Delsarte–Yudin bounds for 44 axes on ℝP³ with the Riesz repulsion 1/r²

N = 44 undirected axes in ℝ⁴ act as classical particles. Two at an angle θ have the distance r = sin θ. (As unit quaternions they are orientations of a rigid body, and θ is half the rotation angle.) The energy E sums 1/r² over all 946 pairs, and E₀ is its minimum.

Bounds are rounded outwards (lower ones down, upper ones up) after allowing for numerical error, which can move even a round value. Gaps come from the printed bounds, and shares of the gap are rounded so that they add up.

With t = cos²θ, a pair has f(t) = 1/(1 − t). The zonal polynomials of ℝP³ are P₁ = (4t − 1)/3, P₂ = (16t² − 12t + 1)/5, P₃ = (64t³ − 80t² + 24t − 1)/7, P₄ = (256t⁴ − 448t³ + 240t² − 40t + 1)/9, P₅ = (1024t⁵ − 2304t⁴ + 1792t³ − 560t² + 60t − 1)/11, … By the addition theorem, each structure factor S_k = 1 + (1/22) Σ_pairs P_k(t) is a sum of squares. For h = Σ c_k P_k,
E = 968 c₀ − 22 h(1) + Σ_pairs (f − h) + 22 Σ_(k≥1) c_k S_k,
so E₀ ≥ 968 c₀ − 22 h(1) if h ≤ f and c₁, c₂, … ≥ 0.

Where should h touch f? The uniform moments are ⟨t^j⟩ = 1/4, 1/8, 5/64, 7/128, 21/512, … If S₁ to S_m vanished, a particle's 43 partners would have Σ t^j = 44⟨t^j⟩ − 1 = 10, 9/2, 39/16, 45/32, 103/128, … up to j = m. Rule m, the Gauss or Radau quadrature for these sums, puts w partners at each root t of a polynomial. As f's derivatives are nonnegative, its Hermite interpolant there is an h ≤ f. Each has c_k ≥ 0, and proves E₀ ≥ 22 Σ w f. The last column is the rule's own 1 + Σ w P_(m+1)(t), which no real configuration can make negative. All entries are calculated from the unrounded t and w.
m | polynomial | t (w) | f(t) | lower bound | S_(m+1)
1 | 43t − 10 | 0.233 (43) | 1.303 | 1232 | −7.0
2 | t(20t − 9) | 0 (20.78), 9/20 (22.22) | 1.000, 1.818 | 1345.9 | −3.8
3 | 136t² − 87t + 6 | 0.079 (29.28), 0.561 (13.72) | 1.085, 2.278 | 1386.79 | −1.3
4 | t(32t² − 24t + 3) | 0 (11), 0.158 (20.62), 0.592 (11.38) | 1.000, 1.188, 2.448 | 1393.99 | 2.0
At m = 5, 144t³ − 40t² − 30t + 3 has a root outside (0, 1). Rule 4 has S₆ = 3.4, S₇ = −2.2, S₈ = 1.9, S₉ = 0.87, S₁₀ = 1.6.

For an explicit h of degree 4, round the nodes to 0, 0.2, 0.2, 0.6, 0.6 (doubled where h is tangent). Calculated unrounded and shown to 5 decimals, f's divided differences are
order 0: 1, 1.25, 1.25, 2.5, 2.5
order 1: 1.25, 1.5625, 3.125, 6.25
order 2: 1.5625, 3.90625, 7.8125
order 3: 3.90625, 9.76563
order 4: 9.76563
h = 1 + 1.25t + 1.5625t(t − 0.2) + 3.90625t(t − 0.2)² + 9.76563t(t − 0.2)²(t − 0.6)
= 1 + 0.85938t + 2.73438t² − 5.85938t³ + 9.76563t⁴
= 1.63293 + 2.91504 P₁ + 2.38037 P₂ + 1.22833 P₃ + 0.34332 P₄.
Here f − h = t(t − 0.2)²(t − 0.6)² f⁽⁵⁾(ξ)/120 ≥ 0, h(1) = 8.5 and E₀ ≥ 1393.6.

Rule 4 violates S₇ ≥ 0. Linear programs go further, with h ≤ f proved in interval arithmetic.
degree | k > 4 held at S_k ≈ 0 | nearest shells t (w) with w ≥ 0.01, uncertified | lower bound | next S_k ≤ −0.002 (k ≤ 18) | seconds
7 | 7 | 0.026 (16.57), 0.197 (15.49), 0.596 (10.94) | 1394.63 | S₈ = −0.64 | 0.05
8 | 7, 8 | 0.068 (14.07), 0.226 (11.6), 0.598 (10.74) | 1394.83 | S₁₁ = −0.19 | 0.06
11 | 7, 8, 11 | 0.073 (13.41), 0.228 (11.34), 0.598 (10.73) | 1394.84 | S₁₆ = −0.057 | 0.07
16 | 7, 8, 11, 16 | 0.073 (13.3), 0.228 (11.33), 0.598 (10.73) | 1394.84 | – | 0.08

The best of 1000 numerical descents has, numerically, 6 kinds of site (12 + 12 + 6 + 6 + 4 + 4), with t from 0 to 0.664. Its verified energy gives 1394.84 ≤ E₀ ≤ 1396.80. Random positions average 1892.0, so the correlation energy (the amount that the upper bound saves) is 495.2. Relative to the correlation energy, the gap is 33% at degree 1, 10% at 2, 2.0% at 3, 0.57% at 4, 0.44% at 7, 0.40% at 8, 0.40% at 11 and 0.40% at 16.

Of the remaining gap of 1.96, Σ (f − h) supplies 52.2% (all shares are uncertified, and from unrounded values). Here the trial's pairs are assigned to the relaxed optimum's nearest shell in t:
r | partners, relaxed | partners, trial | share of gap
0.634 | 10.7 | 11.64 | 49.9%
0.879 | 11.3 | 9 | 2.2%
0.963 | 13.3 | 13.09 | 0.1%
0.997 | 3.95 | 6.55 | under 0.1%
1.000 | 3.69 | 2.73 | under 0.1%
The S_k supply 47.8%, with 1.3% from those that the next table leaves out. Forbidding P_k at degree 16 adds the last column to the relative gap. A 0 means zero within the solvers' tolerance.
k | c_k | relaxed S_k | trial S_k | share of gap | loss
1 | 2.90 | 0 | 8.9×10⁻⁵ | 0.3% | 81%
2 | 2.35 | 0 | 0.0010 | 2.7% | 29%
3 | 1.20 | 0 | 0.0088 | 11.8% | 9.5%
4 | 0.327 | 0 | 0.0073 | 2.7% | 1.3%
5 | 0 | 2.4 | 2.7 | 0% | 0
6 | 0 | 2.1 | 1.2 | 0% | 0
7 | 0.0356 | 0 | 0.51 | 20.2% | 0.17%
8 | 0.0188 | 0 | 0.42 | 8.8% | 0.042%

No slack term can exceed the gap, so a ground state has every r ≥ 0.36 (by interval bounds on the last f − h; the trial's least is 0.580) and S₁ ≤ 1.96/(22c₁) ≤ 0.031.